A one-dimensional mixture of two Bose gases with contact repulsion

Spinless particles fill an infinite line, with ħ = 1, total density 1 and pair potentials λc δ(x − x′). We bound the ground-state energy per particle, E, at λ = 0.05, 0.2, 1 and 5.

Species | Density | Mass | c with A | c with B
A (boson) | 0.1 | 1 | 5 | 1
B (boson) | 0.9 | 2 | 1 | 4

Bounds on E and e(γ) are rounded outwards (lower ones down, upper ones up). Gaps come from the printed numbers.

A Lieb–Liniger gas of density n, inverse mass μ and coupling g has the energy density μn³e(γ)/2, with γ = g/(μn). Here e rises from γ at weak coupling to π²/3, and is enclosed from its integral equation, at the unrounded γ. The lowest state of any symmetry is bosonic, so this is a lower bound for any set of species that share μ and g. Split H into such pieces, where the μ's of those that hold a species add to at most its 1/mass, and the g's of those that hold a pair to at most its λc. The pieces' energies add to a lower bound.

λ | Piece | n | μ | g | γ | e(γ) ≥ | Energy
0.05 | AB | 1 | 0.14 | 0.05 | 0.357 | 0.27476 | 0.019233
0.05 | A | 0.1 | 0.86 | 0.2 | 2.33 | 1.1580 | 0.000498
0.05 | B | 0.9 | 0.36 | 0.15 | 0.463 | 0.34302 | 0.045011
So E ≥ 0.06474.
0.2 | AB | 1 | 0.14 | 0.2 | 1.43 | 0.8327 | 0.05829
0.2 | A | 0.1 | 0.86 | 0.8 | 9.30 | 2.258 | 0.00097
0.2 | B | 0.9 | 0.36 | 0.6 | 1.85 | 0.9976 | 0.13091
So E ≥ 0.1901.
1 | AB | 1 | 0.16 | 1 | 6.25 | 1.9516 | 0.1561
1 | A | 0.1 | 0.84 | 4 | 47.6 | 3.0305 | 0.0013
1 | B | 0.9 | 0.34 | 3 | 9.80 | 2.2967 | 0.2846
So E ≥ 0.442.
5 | AB | 1 | 0.27 | 5 | 18.5 | 2.6861 | 0.3626
5 | A | 0.1 | 0.73 | 20 | 274 | 3.2423 | 0.0012
5 | B | 0.9 | 0.23 | 15 | 72.5 | 3.1156 | 0.2612
So E ≥ 0.625.

From above, a group of species shares one Lieb–Liniger wavefunction, with μ averaged over its particles and g over its pairs. Groups that overlap are independent, and add the mean field λc n n′ for each two of their species.

λ | Group | n | μ | g | γ | e(γ) ≤ | Energy
0.05 | A | 0.1 | 1 | 0.25 | 2.50 | 1.2119 | 0.000606
0.05 | B | 0.9 | 0.5 | 0.2 | 0.444 | 0.33138 | 0.060394
Mean field adds 0.004500, so E ≤ 0.06550.
0.2 | A | 0.1 | 1 | 1 | 10.0 | 2.311 | 0.00116
0.2 | B | 0.9 | 0.5 | 0.8 | 1.78 | 0.9706 | 0.17689
Mean field adds 0.01800, so E ≤ 0.1961.
1 | A | 0.1 | 1 | 5 | 50.0 | 3.043 | 0.0015
1 | B | 0.9 | 0.5 | 4 | 8.89 | 2.226 | 0.4057
Mean field adds 0.0900, so E ≤ 0.498.
5 | AB | 1 | 0.55 | 17.35 | 31.5 | 2.911 | 0.8005
So E ≤ 0.801.

Method | λ = 0.05 | λ = 0.2 | λ = 1 | λ = 5
E ≥, pieces of one species (0.02 s per λ) | 0.06099 | 0.1780 | 0.407 | 0.550
E ≥, pieces of up to two species (0.02 s) | 0.06474 | 0.1901 | 0.442 | 0.625
E ≤, all independent | 0.06550 | 0.1961 | 0.498 | 1.001
E ≤, one group | 0.06784 | 0.2094 | 0.539 | 0.801
E ≤, all apart | 0.07808 | 0.2345 | 0.568 | 0.802
E ≤, best grouping | 0.06550 | 0.1961 | 0.498 | 0.801
best gap/upper bound | 1.2% | 3.1% | 11% | 22%